Ising model on the honeycomb lattice, with J₁, J₃, J₄ and J₅

The infinite honeycomb lattice consists of the integer points (x, y) with x − y not divisible by 3, with metric R² = x² + xy + y². Each site has a spin σ = ±1, and H = Σ J σᵢσⱼ, counting each pair once, with couplings labelled by symmetry class.

class | R² | example | pairs per site
1 | 1 | (1,0) to (0,1) | 3/2
3 | 4 | (−1,0) to (1,0) | 3/2
4 | 7 | (−2,0) to (0,1) | 3
5 | 9 | (−2,0) to (1,0) | 3

Bound the ground-state energy per site, E₀, for (J₁, J₃, J₄, J₅) = (5, −3, −3, 1), (−12, −3, −9, 10), (3, −1, −1, 1) and (−5, −2, 3, 2).

With spatial averages C = ⟨σᵢσⱼ⟩, the energy per site is E = (3/2)J₁C₁ + (3/2)J₃C₃ + 3J₄C₄ + 3J₅C₅. An inequality that holds in every state of a small cluster can be averaged over all the cluster's symmetry images. That makes it a linear constraint on these moments in any configuration, periodic or not. Below, a, b, c, … are the values on a cluster's sites, in order, and brackets give the classes of their pairs. Each step adds a constraint that the last optimum violates, and minimizes E again. The steps were picked from a wider search, with the final certificate known.

For (5, −3, −3, 1), E = (15/2)C₁ − (9/2)C₃ − 9C₄ + 3C₅. Term by term, E ≥ −24 at the moments (C₁, C₃, C₄, C₅) = (−1, 1, 1, −1).
On the triangle a (−1,0), b (2,0), c (0,2) [bc in class 3; ac in 4; ab in 5], ⟨(a+b−c)²⟩ = 3 − 2C₃ − 2C₄ + 2C₅ ≥ 1, as the sum is odd, so L₁ = 1 − C₃ − C₄ + C₅ ≥ 0. It was −2 at the last optimum; now linear programming gives E ≥ −18 at (−1, 1, 1, 1).
On the triangle a (−2,0), b (1,0), c (0,1) [bc in 1; ac in 4; ab in 5], (b+c−a)² ≥ 1 gives L₂ = 1 + C₁ − C₄ − C₅ ≥ 0. It was −2; now E ≥ −15 at (−1, −1, 1, −1).
On (0,1), (3,1), (0,4) [all pairs in class 5], (a+b+c)² ≥ 1 gives L₃ = 1 + 3C₅ ≥ 0. It was −2; now E ≥ −13 at (−1, 1/3, 1/3, −1/3).
On the parallelogram a (2,0), b (−1,1), c (0,1), d (1,0) [bc, cd, da in 1; ab in 4], one of a = b, b ≠ c, c ≠ d, d ≠ a must fail. Their failure rates obey (1 − C₄)/2 + 3(1 + C₁)/2 ≥ 1, or L₄ = 2 + 3C₁ − C₄ ≥ 0. It was −4/3; now E ≥ −11 at (−1/3, −1/3, 1, −1/3).
On a (1,0), b (0,−2), c (−1,1), d (2,0) [da in 1; ab, bc, cd in 4], one of a = b, b = c, c = d, d ≠ a must fail. Their failure rates obey 3(1 − C₄)/2 + (1 + C₁)/2 ≥ 1, or L₅ = 2 + C₁ − 3C₄ ≥ 0. It was −4/3; now E ≥ −21/2 at (−1/2, 1/2, 1/2, 0).
On a (1,−1), b (1,0), c (2,0), d (−1,1), e (0,2) [ab, bc in 1; ac, bd, be, de in a further class 2, with R² = 3; ad, ce in 3; ae, cd in 4], ⟨(a+b+c−d−e)²⟩ = 5 + 4C₁ − 4C₃ − 4C₄ ≥ 1, so L₆ = 1 + C₁ − C₃ − C₄ ≥ 0. It was −1/2; now E ≥ −37/4 at (−1/2, 0, 1/2, −1/3).
On a (1,0), b (0,1), c (2,1), d (3,1), e (0,2), add these lines, whose means follow the arrows:
  ab + be + cd → 3C₁
  −bc → −C₃
  −2(ad + de) → −4C₄
  −bd → −C₅
  2ae − (ac + ce) → 0, in class 2
Over 2⁵ states the least sum is −3, so L₇ = 3 + 3C₁ − C₃ − 4C₄ − C₅ ≥ 0. It was −1/6; now E ≥ −9 at (−11/21, 1/21, 3/7, −1/3).
The certificate is E + 9 = (3/2)L₃ + 3L₆ + (3/2)L₇, in which no term is negative. From above, a search of periodic cells suggests σ = −1 only where x − y ≡ 1, 5 mod 9 (6-site cell). Per cell 6 of 9, 4 of 9, 4 of 18 and 12 of 18 pairs are antiparallel, and the moments are (−1/3, 1/9, 5/9, −1/3), so E₀ = −9.
Relative to the ordering energy (a uniformly random configuration’s energy minus this one’s), 9, the gap went 167%, 100%, 67%, 44%, 22%, 17%, 2.8%, 0, and dropping one constraint reopens it to 8.3% (L₃), 7.4% (L₆) or 2.8% (L₇). The simpler choice of σ = −1 only where x + y ≡ 0 mod 2 (4-site cell) has moments (−1/3, 1, −1/3, −1/3), so the certificate's nonzero term is L₇ = 8/3, and it lies (3/2)·(8/3) = 4 above the lower bound.

For (−12, −3, −9, 10), E = −18C₁ − (9/2)C₃ − 27C₄ + 30C₅. With L₁ to L₇, E ≥ −107/2 at (1, −1/3, 1, −1/3).
On the sites of L₂, (a+b−c)² ≥ 1 gives L₈ = 1 − C₁ − C₄ + C₅ ≥ 0. It was −4/3; now E ≥ −28 at (0, 0, 2/3, −1/3).
On a (1,0), b (2,0), c (4,0), d (0,1), e (3,1), f (1,2), g (1,3), add:
  −ab − 2ce − 3ad → −6C₁
  −3eg → −3C₃
  −bg − 2cf − 3(ae + dg) → −9C₄
  3(ag + de) + 2(ac + cg) → 10C₅
  bd + be − 2df → 0, in class 2
Over 2⁷ states the least sum is −8, so L₉ = 8 − 6C₁ − 3C₃ − 9C₄ + 10C₅ ≥ 0. It was −4/3; now E ≥ −26 at (0, −4/9, 2/3, −1/3).
On a (1,0), b (3,1), c (0,2), d (−1,0) [da in 3; ab, bc, cd in 4], one of a = b, b = c, c = d, d ≠ a must fail. Their failure rates obey 3(1 − C₄)/2 + (1 + C₃)/2 ≥ 1, or L₁₀ = 2 + C₃ − 3C₄ ≥ 0. It was −4/9; now E ≥ −51/2 at (1/9, −1/3, 5/9, −1/3).
The certificate is E + 51/2 = (3/2)L₃ + (27/4)L₈ + (15/8)L₉ + (9/8)L₁₀. Take σ = −1 only at (1,0), (5,0), (0,1), (5,1), (0,5), (1,5), with periods (3,3), (−3,6) (18-site 3×3 cell). Per cell 12 of 27, 18 of 27, 12 of 54 and 36 of 54 pairs are antiparallel, which matches the optimum, so E₀ = −51/2.
Relative to the ordering energy, 51/2, the gap went 110%, 9.8%, 2.0%, 0, and dropping one constraint reopens it to 12% (L₃), 12% (L₈), 9.8% (L₉) or 2.0% (L₁₀). For general couplings the multipliers are (2J₁ + 3J₃ + 2J₄ + 6J₅)/6 on L₃, (9J₃ + 6J₄ − 9J₁)/4 on L₈, (J₁ − 3J₃ − 2J₄)/8 on L₉ and (3J₁ + 3J₃ − 6J₄)/8 on L₁₀. Varying J₄ alone, the proof holds for −27/2 ≤ J₄ ≤ −15/2. Below −27/2 the structure is beaten by σ = +1 everywhere, with moments (1, 1, 1, 1).

For (3, −1, −1, 1), E = (9/2)C₁ − (3/2)C₃ − 3C₄ + 3C₅. With L₁ to L₁₀, E ≥ −33/7 at (−11/21, 1/21, 3/7, −1/3).
On the sites of L₇, add:
  2(ab + be) + cd → 5C₁
  −bc → −C₃
  −(ad + de) → −2C₄
  −bd → −C₅
  2ae − (ac + ce) → 0, in class 2
Over 2⁵ states the least sum is −3, so L₁₁ = 3 + 5C₁ − C₃ − 2C₄ − C₅ ≥ 0. It was −4/21; now E ≥ −23/5 at (−7/15, 1/15, 7/15, −1/3).
On a (1,0), b (0,1), c (2,1), d (3,1), e (0,2) [ab, be, cd in 1; ac, ae, ce in 2; bc in 3; ad, de in 4; bd in 5], ⟨(a+b−c−d+e)²⟩ = 5 + 6C₁ − 2C₃ − 4C₄ − 2C₅ − 2C₂ ≥ 1, so 2 + 3C₁ − C₃ − 2C₄ − C₅ − C₂ ≥ 0. On a (1,−1), b (−1,0), c (1,0), d (2,0), e (0,2) [ac, cd in 1; ab, ad, ce in 2; bc, de in 3; ae, be in 4; bd in 5], ⟨(a+b+c+d−e)²⟩ = 5 + 4C₁ − 4C₄ + 2C₅ + 2C₂ ≥ 1, so 2 + 2C₁ − 2C₄ + C₅ + C₂ ≥ 0. Adding these two cancels C₂ and leaves L₁₂ = 4 + 5C₁ − C₃ − 4C₄ ≥ 0. It was −4/15; now E ≥ −9/2 at (−1/2, 1/6, 1/3, −1/3).
The certificate is E + 9/2 = (9/8)L₃ + (3/4)L₆ + (3/8)L₁₁ + (3/8)L₁₂. Take σ = −1 only where 4x − y ≡ 1, 4, 7, 10, 14, 17, 20, 23 mod 24 (16-site cell). Per cell 18 of 24, 10 of 24, 16 of 48 and 32 of 48 pairs are antiparallel, which matches the optimum, so E₀ = −9/2.
Relative to the ordering energy, 9/2, the gap went 4.8%, 2.2%, 0, and dropping one constraint reopens it to 33% (L₃), 2.2% (L₆), 2.2% (L₁₁) or 2.2% (L₁₂). As C₁ = −1/2 + (1/8)L₃ − (1/4)L₆ + (3/8)L₁₁ − (1/8)L₁₂, any configuration within ε of E₀ has −1/2 − (1/3)ε ≤ C₁ ≤ −1/2 + ε.

For (−5, −2, 3, 2), E = −(15/2)C₁ − 3C₃ + 9C₄ + 6C₅. With L₁ to L₁₂, E ≥ −43/2 at (1, 1, −1, −1/3).
On (−1,0), (1,0), (2,0) [bc in 1; ab in 3; ac in 5], (a−b+c)² ≥ 1 gives L₁₃ = 1 − C₁ − C₃ + C₅ ≥ 0. It was −4/3; now E ≥ −35/2 at (1, −1/3, −1, −1/3).
On the sites of L₁, (a+b+c)² ≥ 1 gives L₁₄ = 1 + C₃ + C₄ + C₅ ≥ 0. It was −2/3; now E ≥ −33/2 at (1, 0, −1, 0).
On the sites of L₂, (a−b+c)² ≥ 1 gives L₁₅ = 1 − C₁ + C₄ − C₅ ≥ 0. It was −1; now E ≥ −29/2 at (1/3, 1/3, −1, −1/3).
On a (1,0), b (2,0), c (−1,1), d (0,2), e (1,2) [ab, de in 1; ac, ad, be, cd in 2; ae, bd in 3; bc, ce in 4], ⟨(b+c+e−a−d)²⟩ = 5 − 4C₁ − 4C₃ + 4C₄ ≥ 1, so L₁₆ = 1 − C₁ − C₃ + C₄ ≥ 0. It was −2/3; now E ≥ −23/2 at (1, −1/3, −1/3, −1/3).
On a (1,0), b (2,0), c (0,1), d (3,1), e (0,2), f (3,2), g (−1,3), k (1,3), l (2,3), m (0,4), add:
  −(ac + ce + fl + kl) − 2(ab + df) → −8C₁
  −(be + dk) → −2C₃
  2(ad + bf) + ag + bk + ck + de + el + fm → 10C₄
  cm + gl − (ak + ef) → 0, in class 5
  ae + bc + dl + fk − 2(bd + ek) → 0, in class 2
  bm + dg − 2af → 0, in a further class 6, with R² = 12
  al + cf − (am + fg) → 0, in a further class 7, with R² = 13
Over 2¹⁰ states the least sum is −8, so L₁₇ = 4 − 4C₁ − C₃ + 5C₄ ≥ 0. It was −4/3; now E ≥ −19/2 at (5/9, 1/9, −1/3, −1/3).
The certificate is E + 19/2 = 2L₃ + (3/2)L₁₆ + (3/2)L₁₇. Take σ = −1 only where x + y ≡ 0, 1, 2 mod 6 (12-site cell). Per cell 4 of 18, 8 of 18, 24 of 36 and 24 of 36 pairs are antiparallel, which matches the optimum, so E₀ = −19/2.
Relative to the ordering energy, 19/2, the gap went 126%, 84%, 74%, 53%, 21%, 0, and dropping one constraint reopens it to 17% (L₃), 8.4% (L₁₆) or 21% (L₁₇). For general couplings the multipliers are (4J₁ − J₃ + 6J₄ + 6J₅)/6 on L₃, (J₃ − 4J₁ − 6J₄)/2 on L₁₃, (5J₁ − 5J₃ + 6J₄)/2 on L₁₆ and (J₃ − J₁)/2 on L₁₇. Varying J₄ alone, the proof holds for 5/2 ≤ J₄ ≤ 3.

The searches whose results were kept took 0.4 s.